The low levels of LiH₅⁷⁺ as a square bipyramid

Nuclei 1–4 (charge 1) are at height z = 0, 0.84 from the z axis, at azimuths 0°, 90°, 180° and 270°; nucleus 5 (charge 1) is at (0,0,0.72); nucleus 6 (charge 3) is at (0,0,−0.72). They are held fixed. An electron in ℝ³, at distances r₁, …, r₆ from them, has H = −½Δ − 1/r₁ − … − 1/r₅ − 3/r₆ in atomic units. Which levels lie below −2.76125, and in what order?

Bounds are rounded outwards (lower ones down, upper ones up). Gaps come from the printed bounds, as does the estimate's percentage error, which is rounded down.

The point group C₄v makes the sites within {1–4} equivalent. Its 5 symmetry sectors are named here by a function that belongs to each, about the centroid, (s) being the invariant one and φ the azimuth; (x,y) is 2-fold. The second level of (s) is called 2(s). One s orbital on each of the 6 sites spans 3×(s), (x,y) and (x²−y²), and the 18 p orbitals span 4×(s), 5×(x,y), (xy), 2×(x²−y²) and (sin 4φ).

Charge 3 alone has shells at −9/2, −9/8 and −1/2, and the others add −4.31 at its site. First-order perturbation theory within each shell is uncertified, and its states needn't resemble the true ones. Matched to each sector's levels by rank, it puts 1(s) near −8.789, 2(s) near −4.973, 1(x,y) near −4.203, 3(s) near −3.383, 4(s) near −2.233, 2(x,y) near −2.184, 5(s) near −2.157, 1(x²−y²) near −2.122 and 1(xy) near −2.107.

By Birman–Schwinger, the levels below −(2.35)²/2 are as many as the eigenvalues above 2.35 of Σ ZᵢPᵢₙ/n, where Zᵢ is site i's charge and Pᵢₙ projects on its shell n of Sturmians (hydrogen orbitals with exponent 2.35) in the inner product of −½Δ + 2.76125. Past shell N, replacing 1/n by 0 can only lower that count, and by 1/(N+1) only raise it. The larger count is finite once 8/(N+1) < 2.35, from N = 3 on. Interval arithmetic gives these numbers of levels in each sector, and of states in all:
N | (s) | (x,y) | (xy) | (x²−y²) | others | states | time
2 | ≥2 | ≥1 | ≥0 | ≥0 | ≥0 | ≥4 | 7 ms
3 | 3–6 | 1–3 | 0–1 | 0–1 | 0 | 5–14 | 20 ms
4 | 4–5 | 2 | 1 | 1 | 0 | 10–11 | 20 ms
6 | 5 | 2 | 1 | 1 | 0 | 11 | 40 ms
So exactly 11 states, not counting spin, lie below −2.76125.

Moving the exponent from 2.35 until a count changes encloses each level E.
level | N=4 (0.1 s) | N=8 (0.3 s) | N=12 (2.0 s) | functions | last gap/(−E)
1(s) | [−9.29, −8.53] | [−9.02, −8.88] | [−8.987, −8.939] | 612 | 0.5%
2(s) | [−6.25, −5.73] | [−6.097, −6.025] | [−6.078, −6.052] | 612 | 0.4%
3(s) | [−4.13, −3.60] | [−3.942, −3.883] | [−3.925, −3.904] | 612 | 0.5%
4(s) | [−3.77, −3.17] | [−3.670, −3.639] | [−3.6626, −3.6531] | 612 | 0.3%
5(s) | [−3.10, −2.43] | [−2.922, −2.861] | [−2.905, −2.884] | 612 | 0.7%
1(x,y) | [−5.30, −5.09] | [−5.258, −5.244] | [−5.2541, −5.2499] | 972 | 0.08%
2(x,y) | [−3.35, −2.89] | [−3.277, −3.264] | [−3.2742, −3.2716] | 972 | 0.08%
1(xy) | [−3.15, −2.80] | [−3.1166, −3.1129] | [−3.11601, −3.11548] | 444 | 0.02%
1(x²−y²) | [−3.58, −3.02] | [−3.484, −3.463] | [−3.4782, −3.4717] | 522 | 0.2%
Of 25 pairs of levels in different sectors, these columns order 17, 25 and 25. N = 12 proves 1(s) < 2(s) < 1(x,y) < 3(s) < 4(s) < 1(x²−y²) < 2(x,y) < 1(xy) < 5(s).

The first excitation, to 2(s), costs between 2.86 and 2.94. The first-order estimate wrongly puts 2(x,y) below 1(x²−y²), 5(s) below 1(x²−y²) and 5(s) below 1(xy). The estimate −2.233 for 4(s) is at least 38% too high.

With all lengths times 2, N = 12 gives 1(s) in [−6.76, −6.54], 2(s) in [−4.012, −3.984], 1(x,y) in [−3.5164, −3.5093], 3(s) in [−3.050, −3.013], 4(s) in [−2.858, −2.838], 1(x²−y²) in [−2.855, −2.839], 2(x,y) in [−2.716, −2.702], 1(xy) in [−2.4181, −2.4170] and 5(s) in [−2.442, −2.366]. These enclosures don't show that any pair changes order.